The saturation field of the spin-3/2 Heisenberg J₁–J₂ chain with biquadratic exchange

Each site n ∈ ℤ has a spin Sₙ of length 3/2 (ħ = 1), and

H = H₀ − h Sᶻ_total, with H₀ = Σₙ [Sₙ·Sₙ₊₁ + 2 Sₙ·Sₙ₊₂ − 0.5 (Sₙ·Sₙ₊₁)² − (Sₙ·Sₙ₊₂)²].

Bracket h_sat, the least h at which the polarized state is a ground state.

Bounds, and their ratios to the one-magnon threshold h₁, are rounded outwards (lower ones down, upper ones up), but values after ≈ are rounded to the nearest. Those ratios and the excesses come from the printed numbers.

The polarized state has ⟨H₀⟩ = 9/4 + 2 × 9/4 − 0.5 × 81/16 − 81/16 = −0.84375 per site. A magnon (one spin lowered by a step) of momentum k costs h + T(k), with T(k) = −2.25 + 0.75 cos k + 1.5 cos 2k.

With u = cos k, h + T = h + 3u² + 0.75u − 3.75. This is h at k = 0 and h − 1.5 at k = π. Over all k, the largest root in h occurs at cos k = −1/8. Below it a magnon lowers the energy, so h_sat ≥ h₁ = 243/64 ≈ 3.79688, where h + T = 3(u + 0.125)².

N magnons that change H₀ by E prove h_sat ≥ −E/N. A site named twice is lowered twice. On Bloch sums of the magnon pairs S₁S₁, S₁S₂, S₁S₃ and S₁S₅ with momentum 0, H₀ changes by [[−22.5, 2.5√3, 5√3, 0], [2.5√3, −4.75, 0.75, 0], [5√3, 0.75, −8, 1.5], [0, 0, 1.5, −4.5]], with lowest level at most −27.1485, so h_sat ≥ 13.5742, above h₁. Each row below limits the span from the first magnon to the last, in sites, which cramps the larger N.

N | greatest span | states | momentum | mean span | h_sat ≥ | above h₁?
2 | 48 | 49 | 0 | 0.4 | 13.5804 | yes
3 | 24 | 325 | 0.52π | 0.8 | 14.8454 | yes
4 | 12 | 454 | 0 | 5.2 | 13.3797 | yes
5 | 8 | 478 | 0.53π | 4.7 | 13.9520 | yes
6 | 6 | 392 | π | 3.7 | 13.9841 | yes

The three magnons favour S₁S₁S₁ (62%), S₁S₁S₃ (15%) and S₁S₃S₃ (15%), with the rest spread over other configurations.

From above, H is the sum of the translates of

K = (1/2) (S₁·S₂ + S₂·S₃) + 2 S₁·S₃ − (1/4) [(S₁·S₂)² + (S₂·S₃)²] − (S₁·S₃)² − h[(1/3) (Sᶻ₁ + Sᶻ₂ + Sᶻ₃)],

whose polarized state lies below all its states with 1, 2, 3 and 4 magnons beyond h ≈ 5.062, 20.183, 23.221 and 17.415 respectively (no larger number needs more than the highest of these), so h_sat ≤ 23.221. Longer runs of sites, and added terms that cancel between translates, give these upper bounds:

cluster | equal shares | best terms added | excess over 14.8454 | time
S₁S₂S₃ | 23.221 | 17.333 | 17% | 0.1 s
S₁…S₄ | 17.512 | 17.055 | 15% | 0.3 s

So 14.8454 ≤ h_sat ≤ 17.055, which is 3.9 to 4.5 times h₁. The lower bound comes from the row with N = 3 and greatest span 24, and the upper from the row S₁…S₄, by separate certificates that are not printed.

With coupling g on (Sₙ·Sₙ₊₂)², and 2, 3 and 4 magnons kept within spans of only 32, 16 and 10 sites, which can understate or hide their binding:

g | h₁ | reached at | from 2 to 4 magnons | best upper bound on S₁…S₄
−0.25 | 2187/208 ≈ 10.5144 | cos k = −1/26 | 12.7482 (N = 2) | 13.5926
−0.5 | 8.26875 | cos k = −1/20 | 13.2512 (N = 3) | 14.3737
−1.5 | 1.5 | k = π | 16.6349 (N = 3) | 19.9604
−2 | 1.5 | k = π | 18.4864 (N = 3) | 22.9113
−3 | 1.5 | k = π | 22.2592 (N = 3) | 28.8601